He⁺, 0.8 bohr off the centre of a cavity of radius 4, m = 2: a moment bootstrap for the energy, and which identities to add

An electron moves at distance a from a nucleus A of charge 2, fixed on the z axis at z = −0.4. Its distance from the point B on that axis at z = 0.4 is b, and a hard wall confines it to b ≤ 4. E is the lowest level with angular momentum 2 about the z axis. In atomic units
  H = −∇²/2 + V, with V = −2/a.
A large variational calculation gives E ≈ 0.20377 (computed). The task is to prove a lower bound without a basis set.

The configurations are |a − b| ≤ 0.8 ≤ a + b with b ≤ 4. Let c = (a² + b² − 0.64)/(2ab), the cosine of the angle between the directions to A and B. The lowest state is unique and has no nodes beyond those that its symmetry forces, so it is χ times a function of a and b, where χ = (x + iy)². As ∇²χ = 0, ∇²(χf) = χΔf, where Δf = ∇²f + 2∇χ·∇f/χ. Then
  |∇a|² = 1, |∇b|² = 1, ∇a·∇b = c, Δa = 6/a, Δb = 6/b.

Let ψ be the lowest state, ⟨X⟩ the mean of X with weight |ψ|², and g = ∇ ln(ψ/χ). For any function f, ⟨f(H − E)⟩ = 0, which after integrating by parts reads
  ⟨f|g|²/2 + f(V − E) − Δf/4⟩ = 0.
For any vector field Y, integrating by parts gives
  ⟨Y·g + div Y/2⟩ = 0,
where div includes the weight |χ|², so that div(h∇v) = ∇h·∇v + hΔv. Here Y and ∇f must stay bounded near the charges, have no jumps, and grow at most like a power, so that no boundary term is left. The bootstrap keeps a few of these identities, forgets that they come from a wave function, and allows any probability distribution of the configuration and of g that satisfies them. The bound is the lowest energy of any allowed distribution. An identity that this distribution already satisfies can't improve it alone. One that it violates may not either, if other distributions tie with it. To prove a bound, add the identities with multipliers, so that f and Y become sums. Completing the square in g gives
  ⟨f(V − E) − Δf/4 + div Y/2 − |Y|²/(2f)⟩ ≤ 0, provided that f ≥ 0.
So if the function in these brackets is nowhere negative with E₀ in place of E, then (E − E₀)⟨f⟩ ≥ 0, and E ≥ E₀. “Proved” means that this was verified rigorously for all configurations by Bernstein subdivision. Proved bounds are rounded down, and the gaps and their percentages come from the bounds and E as printed. Limits are for ε → 0⁺, and a vanishing probability can still add to a mean that is large there. The distributions are rounded, so they meet even the kept identities only to within about 3% of their terms.

Each round scans a list of 28 simple identities for single additions, taking each f with its matching Y. It also looks for groups, by adding all the identities up to some degree and, if they gain, dropping the least useful in turn. It sets aside additions that gain too little, are numerically doubtful, or would bring more than 6 new identities or 17 in all. Of the rest it keeps the one with the largest estimate of ln(old gap/new gap)/(n + 1), even if another has a better bound. Here n is the number of identities added, and the gap is to the computed E. Any other additions shown are picked afterwards, and only if their bounds are worse and don't nearly tie.

Start with (1), (2) and (3):
  (1) f = 1: ⟨|g|²⟩/2 − 2⟨1/a⟩ − E = 0.
  (2) Y = ∇a: ⟨∇a·g⟩ + 3⟨1/a⟩ = 0.
  (3) Y = ∇b: ⟨∇b·g⟩ + 3⟨1/b⟩ = 0.
With f = 1 and Y = 0.7∇a + 0.08∇b, E ≥ −0.23 is proved, which leaves a gap of 0.43 to the computed E.

Round 1. Some of the candidate identities:
  (4) f = b: ⟨b|g|²⟩/2 − 3⟨1/b⟩/2 − 2⟨b/a⟩ − E⟨b⟩ = 0.
  (5) Y = b∇a: ⟨b∇a·g⟩ + 3⟨b/a⟩ + ⟨c⟩/2 = 0.
  (6) Y = b∇b: ⟨b∇b·g⟩ + 7/2 = 0.
  (7) Y = a∇b: ⟨a∇b·g⟩ + 3⟨a/b⟩ + ⟨c⟩/2 = 0.
  (8) f = b³: ⟨b³|g|²⟩/2 − 6⟨b⟩ − 2⟨b³/a⟩ − E⟨b³⟩ = 0.
  (9) Y = b³∇b: ⟨b³∇b·g⟩ + 9⟨b²⟩/2 = 0.
  (10) Y = b³∇a: ⟨b³∇a·g⟩ + 3⟨b³/a⟩ + 3⟨b²c⟩/2 = 0.
  (11) Y = a∇a: ⟨a∇a·g⟩ + 7/2 = 0.
Adding identities to those kept so far would give (computed):
  (4), (5) and (6): E ≥ −0.03
  (7): E ≥ −0.20
  (8), (9) and (10): E ≥ 0.02
  (6): E ≥ −0.20
  (11): no gain (meaning under about 1% of what is left to gain)
Keep (8), (9) and (10). Leaving one of them out would give, for example (computed):
  (8) and (9) alone: E ≥ −0.07
With f = 1 − 0.0147b³ and Y = (0.67 − 0.01b³)∇a + (0.15 − 0.0006b³)∇b, E ≥ 0.015 is proved, which leaves a gap of 0.19.

Round 2. Some of the candidate identities:
  (12) f = b²: ⟨b²|g|²⟩/2 − 7/2 − 2⟨b²/a⟩ − E⟨b²⟩ = 0.
  (13) Y = b²∇b: ⟨b²∇b·g⟩ + 4⟨b⟩ = 0.
  (14) Y = b²∇a: ⟨b²∇a·g⟩ + 3⟨b²/a⟩ + ⟨bc⟩ = 0.
Adding identities to those kept so far would give (computed):
  (7): no gain
  (5): no gain
  (12), (13) and (14): E ≥ 0.067
Keep (12), (13) and (14). Leaving one of them out would give, for example (computed):
  (12) and (13) alone: E ≥ 0.041
  (12) and (14) alone: E ≥ 0.034
With f = 1 + 0.6b² − 0.1619b³ and Y = (0.667 + 0.4b² − 0.108b³)∇a + (0.418 + 0.2b² − 0.05b³)∇b, E ≥ 0.062 is proved, which leaves a gap of 0.14.
One more round was tried, but did not end in a better proved bound.

With 9 identities, the gap is 33% of the first one.